Density-matrix bounds for CNBO as B–N–C bends, (4e, 4o)

The model geometry is linear, with these bond lengths in Å: B–O 1.20; B–N 1.39; C–N 1.18. From there the angle B–N–C is set to θ = 90°, 105°, 120°, 135°, 150°, 165° and 180°, the two arms turning rigidly. At each point H is the Coulomb Hamiltonian of 4 electrons in the 4 natural orbitals of a ¹A′ CASSCF/def2-SVP solution, with 11 inner orbitals (11 a′) kept full. This finite model is defined by its integrals in double precision, and its lower bounds say nothing about the continuum.

Orbitals at 165° (Cs labels; main atomic weights):
1 (a″): π(B–O, B–N); O 2p 45%, B 2p 26%
2 (a″): π(C–N); N 2p 45%, O 2p 29%
3 (a″): π*(B–O, C–N); C 2p 52%, B 2p 17%
4 (a″): π*(B–O, B–N, C–N); B 2p 47%, N 2p 18%

E(θ) is H's lowest singlet eigenvalue, in millihartree (mEh) from −191.751 hartree. The correlation energy will mean its depth below the restricted Hartree–Fock solution of H that is reached from Φ, the closed-shell determinant of these orbitals with most weight in that state. How do the lower bounds hold up along this path, and do MP2 or coupled cluster fall below them?

Energy bounds are rounded outwards (lower ones down, upper ones up), and MP2, CCSD and CCSD(T) energies towards E. The bounds' gaps, and the percentages that follow, come from the printed numbers, and are rounded up where marked ≤.

⟨H⟩ is linear in the one- and two-electron density matrices (the moments), so its minimum under conditions that every state obeys is a lower bound, here certified in interval arithmetic. The minimizing moments are called the optimum. With annihilators a, occupations n = a†a and their total N, ⟨B†B⟩ ≥ 0 for any linear combination B of monomials aa (D), a†a† (Q) or a†a (G). For aaa (T1) or a†aa (T2), the three-electron terms cancel in ⟨B†B + BB†⟩ ≥ 0. The moments are spin-invariant, and obey the sum rules ⟨X(N − 4)⟩ = ⟨XS_z⟩ = 0 for X = 1 or a†a.

Full CI gives the trial state Ψ (¹A′), which is numerically exact, so the gaps below are the lower bounds' own slack.
θ | natural occupations | weight of Φ | correlation energy | E ≤
90° | 1.97 1.95 0.04 0.03 | 0.96 | 43.3 | −2.328
105° | 1.97 1.95 0.04 0.03 | 0.96 | 44.0 | −19.185
120° | 1.97 1.95 0.05 0.03 | 0.96 | 44.2 | −29.120
135° | 1.97 1.96 0.05 0.03 | 0.96 | 44.0 | −35.768
150° | 1.97 1.96 0.04 0.03 | 0.96 | 43.7 | −40.504
165° | 1.97 1.96 0.04 0.03 | 0.96 | 43.4 | −43.558
180° | 1.97 1.96 0.04 0.03 | 0.96 | 43.3 | −44.645

Lower bounds, with each gap as a share of the correlation energy:
θ | DQ | DQG | DQG+T1 | DQG+T1+T2
90° | −14.65 (28%) | −2.721 (0.91%) | −2.336 (0.018%) | −2.329 (≤ 0.0024%)
105° | −33.22 (32%) | −19.694 (1.2%) | −19.198 (0.030%) | −19.186 (≤ 0.0023%)
120° | −44.14 (34%) | −29.683 (1.3%) | −29.136 (0.036%) | −29.121 (≤ 0.0023%)
135° | −51.37 (35%) | −36.362 (1.4%) | −35.786 (0.041%) | −35.769 (≤ 0.0023%)
150° | −56.45 (36%) | −41.117 (1.4%) | −40.523 (0.043%) | −40.505 (≤ 0.0023%)
165° | −59.68 (37%) | −44.182 (1.4%) | −43.577 (0.044%) | −43.559 (≤ 0.0024%)
180° | −60.82 (37%) | −45.272 (1.4%) | −44.664 (0.044%) | −44.646 (≤ 0.0024%)
mean seconds | 0.01 | 0.03 | 0.03 | 0.09

Next is the DQG optimum, uncertified. An eigenvalue is the least value of a condition's mean square over B with coefficients of norm 1 (– if above −10⁻⁵).
θ | DQG gap | largest difference from Ψ's occupations | T1 eigenvalue | T2 eigenvalue | gap closed by T1
90° | 0.393 | 0.0013 | −0.0016 | −0.0053 | 98%
105° | 0.509 | 0.0011 | −0.0020 | −0.0046 | 97%
120° | 0.563 | 0.0009 | −0.0021 | −0.0038 | 97%
135° | 0.594 | 0.0009 | −0.0022 | −0.0037 | 97%
150° | 0.613 | 0.0010 | −0.0023 | −0.0038 | 97%
165° | 0.624 | 0.0010 | −0.0023 | −0.0038 | 97%
180° | 0.627 | 0.0010 | −0.0023 | −0.0039 | 97%

At 90°, Ψ has the leading weights |2200⟩ 0.962, |2020⟩ 0.018, |0202⟩ 0.011 (digits are occupations of that point's natural orbitals, in order). The DQG optimum violates T1, for example on orbitals 1 [π(B–O)], 2 [π(C–N)], 3 [π*(C–N)] and 4 [π*(B–O)]. Take B₁ = a₄↑a₃↓a₃↑, B₂ = a₄↑a₂↓a₂↑ and B₃ = a₄↑a₁↓a₁↑ (braces are anticommutators).
rounded mean of | Ψ | DQG
{B₁†, B₁} = n₃↑n₃↓n₄↑ + (1−n₃↑)(1−n₃↓)(1−n₄↑) = 1 − n₃↑ − n₃↓ − n₄↑ + n₃↑n₃↓ + n₃↑n₄↑ + n₃↓n₄↑ | 0.9628 | 0.9729
{B₂†, B₂} = n₂↑n₂↓n₄↑ + (1−n₂↑)(1−n₂↓)(1−n₄↑) | 0.0286 | 0.0210
{B₃†, B₃} = n₁↑n₁↓n₄↑ + (1−n₁↑)(1−n₁↓)(1−n₄↑) | 0.0009 | 0.0009
{B₁†, B₂} = [n₄↑ + (1−n₄↑)]a†₃↑a†₃↓a₂↓a₂↑ = a†₃↑a†₃↓a₂↓a₂↑ | −0.1323 | −0.1317
{B₁†, B₃} = [n₄↑ + (1−n₄↑)]a†₃↑a†₃↓a₁↓a₁↑ = a†₃↑a†₃↓a₁↓a₁↑ | −0.0120 | −0.0096
{B₂†, B₃} = [n₄↑ + (1−n₄↑)]a†₂↑a†₂↓a₁↓a₁↑ = a†₂↑a†₂↓a₁↓a₁↑ | 0.0044 | 0.0038
For B = B₁ + 7B₂ − 11B₃, the last column gives ⟨B†B + BB†⟩ = 0.9729 + 49×0.0210 + 121×0.0009 − 14×0.1317 + 22×0.0096 − 154×0.0038 = −0.1070, against 0.2073 in Ψ. Alone, this 3×3 block gives E ≥ −2.691, closing 7.6% of the gap.

At 165°, Ψ has the leading weights |2200⟩ 0.962, |1111⟩ 0.014, |2020⟩ 0.0094. The DQG optimum violates T1, for example on orbitals 1 [π(B–O, B–N)], 2 [π(C–N)] and 4 [π*(B–O, B–N, C–N)]. Take B₁ = a₄↑a₂↑a₁↓ and B₂ = a₄↓a₂↑a₁↑.
rounded mean of | Ψ | DQG
{B₁†, B₁} = n₁↓n₂↑n₄↑ + (1−n₁↓)(1−n₂↑)(1−n₄↑) = 1 − n₁↓ − n₂↑ − n₄↑ + n₁↓n₂↑ + n₁↓n₄↑ + n₂↑n₄↑ | 0.0066 | 0.0024
{B₂†, B₂} = n₁↑n₂↑n₄↓ + (1−n₁↑)(1−n₂↑)(1−n₄↓) | 0.0002 | −0.0001
{B₁†, B₂} = [n₂↑ + (1−n₂↑)]a†₁↓a†₄↑a₄↓a₁↑ = a†₁↓a†₄↑a₄↓a₁↑ | 0.0009 | 0.0022
The last column's −0.0001 for B₂ is already impossible, and the cross term makes it worse. For B = B₁ − B₂, ⟨B†B + BB†⟩ = 0.0024 − 0.0001 − 2×0.0022 = −0.0021, against 0.0050 in Ψ. Alone, this 2×2 block gives E ≥ −44.037, closing 23% of the gap.

At 180°, where the DQG gap is largest in mEh, Ψ has the leading weights |2200⟩ 0.962, |1111⟩ 0.015, |2020⟩ 0.0092. The DQG optimum violates T1, for example on orbitals 1 [π(B–O, B–N)], 2 [π(C–N)] and 4 [π*(B–O, B–N, C–N)]. Take B₁ = a₄↑a₂↑a₁↓ and B₂ = a₄↓a₂↑a₁↑.
rounded mean of | Ψ | DQG
{B₁†, B₁} = n₁↓n₂↑n₄↑ + (1−n₁↓)(1−n₂↑)(1−n₄↑) = 1 − n₁↓ − n₂↑ − n₄↑ + n₁↓n₂↑ + n₁↓n₄↑ + n₂↑n₄↑ | 0.0067 | 0.0025
{B₂†, B₂} = n₁↑n₂↑n₄↓ + (1−n₁↑)(1−n₂↑)(1−n₄↓) | 0.0002 | −0.0001
{B₁†, B₂} = [n₂↑ + (1−n₂↑)]a†₁↓a†₄↑a₄↓a₁↑ = a†₁↓a†₄↑a₄↓a₁↑ | 0.0010 | 0.0023
The last column's −0.0001 for B₂ is already impossible, and the cross term makes it worse. For B = B₁ − B₂, ⟨B†B + BB†⟩ = 0.0025 − 0.0001 − 2×0.0023 = −0.0022, against 0.0049 in Ψ. Alone, this 2×2 block gives E ≥ −45.124, closing 24% of the gap.

MP2, CCSD (iterated from the CISD amplitudes) and CCSD(T) are floating-point values for the same H, on the restricted Hartree–Fock solution that Φ relaxes to.
θ | HOMO–LUMO gap (hartree) | MP2 | CCSD | CCSD(T)
90° | 0.76 | 14.3 | −2.224 | −2.286
105° | 0.75 | −2.2 | −19.085 | −19.146
120° | 0.75 | −12.1 | −29.022 | −29.082
135° | 0.75 | −18.8 | −35.672 | −35.731
150° | 0.75 | −23.8 | −40.409 | −40.467
165° | 0.76 | −26.9 | −43.464 | −43.522
180° | 0.76 | −28.1 | −44.550 | −44.608
All the values shown lie above the upper bounds, and so above E.

One point's lower bound and another's upper bound enclose E(90°) − E(180°), which the trial energies put at 42.317.
conditions | at least | at most | width over that
DQG | −2.721 − (−44.645) = 41.924 | −2.328 − (−45.272) = 42.944 | 2.4%
DQG+T1 | −2.336 − (−44.645) = 42.309 | −2.328 − (−44.664) = 42.336 | 0.064%
DQG+T1+T2 | −2.329 − (−44.645) = 42.316 | −2.328 − (−44.646) = 42.318 | 0.0047%
DQG proves that 180° is the lowest of these points in this orbital space, whereas DQ cannot rule out 135°, 150° or 165°.